Quantum free energy of a crystal with the face-centred cubic structure at T = 1/2

An infinite crystal has lattice vectors (0, 1, 1), (1, 0, 1) and (1, 1, 0), with A of mass 1 at (0, 0, 0). Each pair along a unit vector n has energy ½κ(n·(u − u′))² in its displacements, with κ = 4 at distance √2, κ = 2 at distance 2 and κ = 1 at distance √6. With ħ and Boltzmann's constant 1, bound W, the excess of the quantum over the classical free energy per mode.

Bounds are rounded outwards (lower ones down, upper ones up), and the gaps between them come from the printed numbers.

W is the mean of g = T ln(sinh y/y), y = √x, over the eigenvalues x = ω² of D, the matrix of force constants. As a sum of T ln(1 + x/ν²) over Matsubara frequencies ν, g(x) has derivatives of alternating sign. Since (a − b)² ≤ 2a² + 2b² for each spring, x is at most twice the highest ω² of one atom with the rest clamped, so x ≤ 56.

Each site has twelve springs of 4, six springs of 2 and 24 springs of 1, so its own block of D has eigenvalues 28, 28, 28 and it adds to tr D² 3×28² + 12×16 + 6×4 + 24×1 = 2592.

For k = 0, 1, …, the moments mₖ = ⟨xᵏ⟩ begin 1, 28, 864, 28538, 80551028/81, 325442912/9. The means of (56 − x)xᵏ begin 28, 704, 19846, 48897340/81, 1581871360/81.

A Gauss, Radau or Lobatto rule replaces the spectrum by a few weighted nodes with the same moments up to order K, fixing none, one or both ends of x's range as nodes. The others are the roots of a polynomial that is orthogonal under the weight which vanishes at those ends. The rule integrates a Hermite interpolant of g, whose remainder has one sign, so rules with a node at 0 give lower bounds and the others upper bounds.
K = 1: Lobatto gives (1/2) g(0) + (1/2) g(56), so W ≥ 1.194.
   Gauss gives g(28), so W ≤ 1.467.
K = 2: Radau gives (5/54) g(0) + (49/54) g(216/7), so W ≥ 1.427.
   Radau gives (49/54) g(176/7) + (5/54) g(56) ≈ 1.2290 + 0.2212, so W ≤ 1.451.
K = 3: Lobatto gives 0.05405 g(0) + 0.8980 g(9923/352) + 0.04795 g(56) ≈ 0 + 1.3231 + 0.1145, so W ≥ 1.4376.
   Gauss, from the roots of 40x² − 2173x + 26284, gives 0.453386 g(18.1791) + 0.54661377 g(36.145896) ≈ 0.480638 + 0.963464, so W ≤ 1.4442.
K = 4: Radau, from the roots of x² − 60.644647x + 852.10625, gives 0.02119 g(0) + 0.591758 g(22.1164) + 0.3870524 g(38.52824) ≈ 0 + 0.72828 + 0.71378, so W ≥ 1.4420.
   Radau, from the roots of x² − 48.795x + 518.05, gives 0.31723 g(15.612) + 0.665629 g(33.183) + 0.0171458 g(56) ≈ 0.2988 + 1.1037 + 0.0410, so W ≤ 1.4435.

Gaps are relative to the last row's midpoint, W ≈ 1.44, and K = 9 is skipped.
K | W ≥ | W ≤ | gap/W
5 | 1.44242 | 1.44291 | 0.034%
6 | 1.44273 | 1.44286 | 0.0090%
7 | 1.442768 | 1.442813 | 0.0031%
8 | 1.442792 | 1.442807 | 0.0010%
10 | 1.4427990 | 1.4428008 | 0.00013%
11 | 1.44279943 | 1.44280011 | 4.7×10⁻⁵%
These rules and 12 exact moments took 1 s. The Wigner–Kirkwood series begins with about 2.3333 − 2.4000 + 5.0332 − 13.154 ≈ −8.188, with growing terms. Over a range of T, K = 8 gives:
T | W ≥ | W ≤
2 | 0.550068 | 0.550069
1 | 0.963791 | 0.963792
1/2 | 1.442792 | 1.442807
1/4 | 1.85072 | 1.85093
1/8 | 2.14092 | 2.14152

The derivatives of √x alternate too, so the K = 11 rules put the zero-point energy per mode at 2.60457 ≤ ⟨ω⟩/2 ≤ 2.60520.